Spin conditions in density-matrix bounds: SnH, (5e, 5o)

The bond length is set to 1.79 Å. H is the Coulomb Hamiltonian of 5 electrons in the 5 natural orbitals of a ²B₁ CASSCF/def2-TZVP (core potential on Sn) solution, with 9 inner orbitals (4 a₁, 1 a₂, 2 b₁, 2 b₂) kept full. This finite model is defined by its integrals in double precision, and its lower bounds say nothing about the continuum.

Orbitals (C2v labels; main atomic weights):
1 (a₁): σ; Sn 5s 45%, H 1s 41%
2 (a₁): σ on Sn; Sn 5s 46%, Sn 5p 37%
3 (b₁), 4 (b₂): Sn 5pπ
5 (a₁): σ*; Sn 5p 47%, H 1s 42%

The determinant Φ with occupations |22100⟩ and unpaired spins up lies at −213.8989 hartree. E is H's lowest doublet eigenvalue, in millihartree (mEh) from there, and −E will be called the correlation energy. How much does each way of imposing the spin tighten the lower bound, and can the bounds order the doublet and the quartet of this H?

Energy bounds are rounded outwards (lower ones down, upper ones up). The gaps and percentages that follow come from the printed numbers, and are rounded up where marked ≤.

⟨H⟩ is linear in the one- and two-electron density matrices (the moments), so its minimum under conditions that every state obeys is a lower bound, here certified in interval arithmetic. The minimizing moments are called the optimum. With annihilators a, occupations n = a†a and their total N, ⟨B†B⟩ ≥ 0 for any linear combination B of monomials aa (D), a†a† (Q) or a†a (G). For aaa (T1) or a†aa (T2), the three-electron terms cancel in ⟨B†B + BB†⟩ ≥ 0. T2′ is ⟨B†B + CC†⟩ ≥ 0, where C is of type a†aa and B adds single annihilators to it.

Full CI (18 ²B₁ functions) gives a state Ψ with the leading weights |22100⟩ 0.957, |20120⟩ 0.018, |11102⟩ 0.0063, |02102⟩ 0.0056, |11120⟩ 0.0054, |20102⟩ 0.0049 and occupations 1.973, 1.942, 1.000, 0.048, 0.036. Ψ proves E ≤ −32.065 and is numerically exact, so a lower bound's gap to that is its own slack. The lowest quartet (⁴A₂, led by |21110⟩ 0.972, |11111⟩ 0.013) is at most 84.774 and the lowest sextet (⁶A₂, led by |11111⟩ 1.00) is at most 478.9.

With only ⟨X(N − 5)⟩ = 0, for X = 1 or a†a, every spin is admitted. ⟨X(S_z − 1/2)⟩ = 0 admits every S ≥ 1/2. ⟨S²⟩ = 3/4 can also be put on spin-averaged moments. One can also fix ⟨S²⟩ together with any S_z of the doublet. In the top component, S_z = 1/2, which is Ψ's and has 3 ↑ and 2 ↓ electrons, ⟨S₋S₊⟩ = 3/4 − 1/2×3/2 = 0, so ⟨XS₊⟩ = 0 as well.

Lower bounds on E, with gaps over the correlation energy:
imposed | moments | DQG | DQG+T1 | DQG+T1+T2′ | seconds | ⟨S²⟩ at DQG
no spin | 76 | −37.22 (16%) | −33.297 (3.8%) | −32.100 (0.11%) | 0.03/0.04/0.1 | 0.81
S², averaged | 76 | −36.95 (15%) | −33.189 (3.5%) | −32.100 (0.11%) | 0.03/0.04/0.1 | 0.75
S_z = 1/2 alone | 165 | −33.281 (3.8%) | −32.155 (0.28%) | −32.067 (≤ 0.0063%) | 0.06/0.09/0.4 | 0.75
S², S_z = 1/2, S₊ | 165 | −33.032 (3.0%) | −32.143 (0.24%) | −32.066 (≤ 0.0032%) | 0.06/0.09/0.4 | 0.75

The top component closes 80% of the averaged DQG gap.

Even in the top component, the DQG optimum violates T1, for example on orbitals 1 [σ], 2 [σ on Sn], 4 [Sn 5pπ] and 5 [σ*]. Take B₁ = a₅↑a₄↓a₁↓ and B₂ = a₄↑a₂↓a₁↓ (braces are anticommutators).
rounded mean of | Ψ | DQG
{B₁†, B₁} = n₁↓n₄↓n₅↑ + (1−n₁↓)(1−n₄↓)(1−n₅↑) = 1 − n₁↓ − n₄↓ − n₅↑ + n₁↓n₄↓ + n₁↓n₅↑ + n₄↓n₅↑ | 0.0003 | 0.0002
{B₂†, B₂} = n₁↓n₂↓n₄↑ + (1−n₁↓)(1−n₂↓)(1−n₄↑) | 0.0000 | 0.0000
{B₁†, B₂} = [n₁↓ + (1−n₁↓)]a†₄↓a†₅↑a₄↑a₂↓ = a†₄↓a†₅↑a₄↑a₂↓ | 0.0000 | −0.0013
In the last column B₂ has a mean square of about zero, which by Cauchy–Schwarz leaves no room for such a cross term. For B = B₁ + B₂, ⟨B†B + BB†⟩ = 0.0002 + 0.0000 − 2×0.0013 = −0.0024, against 0.0003 in Ψ. Alone, this 2×2 block gives E ≥ −33.020, closing 1.2% of the gap.

There too, the DQG optimum violates T2, for example on orbitals 2 [σ on Sn], 4 [Sn 5pπ] and 5 [σ*]. Take B₁ = n₄↑a₂↓, B₂ = n₄↓a₂↓ and B₃ = a†₄↑a₅↑a₄↓.
rounded mean of | Ψ | DQG
{B₁†, B₁} = n₂↓n₄↑ + (1−n₂↓)n₄↑ = n₄↑ | 0.0241 | 0.0273
{B₂†, B₂} = n₂↓n₄↓ + (1−n₂↓)n₄↓ | 0.0241 | 0.0249
{B₃†, B₃} = (1−n₄↑)n₄↓n₅↑ + n₄↑(1−n₄↓)(1−n₅↑) | 0.0000 | 0.0000
{B₁†, B₂} = n₂↓n₄↑n₄↓ + (1−n₂↓)n₄↑n₄↓ = n₄↑n₄↓ | 0.0241 | 0.0247
{B₁†, B₃} = a†₂↓a†₄↑a₄↑a†₄↑a₅↑a₄↓ = a†₂↓a†₄↑a₅↑a₄↓ | 0.0000 | −0.0013
{B₂†, B₃} = a†₄↑a₅↑a₄↓a†₂↓a†₄↓a₄↓ = −a†₂↓a†₄↑a₅↑a₄↓ | 0.0000 | 0.0013
For B = B₁ − B₂ + 2B₃, the last column gives ⟨B†B + BB†⟩ = 0.0273 + 0.0249 + 4×0.0000 − 2×0.0247 − 4×0.0013 − 4×0.0013 = −0.0076, against 0.0000 in Ψ. Alone, this 3×3 block gives E ≥ −33.024, closing 0.8% of the gap.

With averaged moments, the DQG optimum violates T1, for example on orbitals 2 [σ on Sn] and 3, 4 [Sn 5pπ]. Take B₁ = a₄↓a₃↑a₂↑ and B₂ = a₄↑a₃↓a₂↑.
rounded mean of | averaged Ψ | DQG
{B₁†, B₁} = n₂↑n₃↑n₄↓ + (1−n₂↑)(1−n₃↑)(1−n₄↓) = 1 − n₂↑ − n₃↑ − n₄↓ + n₂↑n₃↑ + n₂↑n₄↓ + n₃↑n₄↓ | 0.006 | 0.000
{B₂†, B₂} = n₂↑n₃↓n₄↑ + (1−n₂↑)(1−n₃↓)(1−n₄↑) | 0.006 | −0.002
{B₁†, B₂} = [n₂↑ + (1−n₂↑)]a†₃↑a†₄↓a₄↑a₃↓ = a†₃↑a†₄↓a₄↑a₃↓ | 0.000 | 0.010
The last column's −0.002 for B₂ is already impossible, and the cross term makes it worse. For B = B₁ − B₂, ⟨B†B + BB†⟩ = 0.000 − 0.002 − 2×0.010 = −0.022, against 0.012 in the averaged Ψ.

The quartet is bounded with averaged moments and ⟨S²⟩ = 15/4. With the top component's bounds and the two trial energies, that encloses its height above the doublet.
conditions | quartet ≥ | at least | at most
DQG | 77.24 | 77.24 − (−32.065) = 109.305 | 84.774 − (−33.032) = 117.806
DQG+T1 | 83.928 | 83.928 − (−32.065) = 115.993 | 84.774 − (−32.143) = 116.917
DQG+T1+T2′ | 84.765 | 84.765 − (−32.065) = 116.830 | 84.774 − (−32.066) = 116.840
DQG proves that the doublet is the lower of the two in these orbitals, and the last rung pins the splitting to a width of 0.010, or 0.0086% of the trial energies' difference.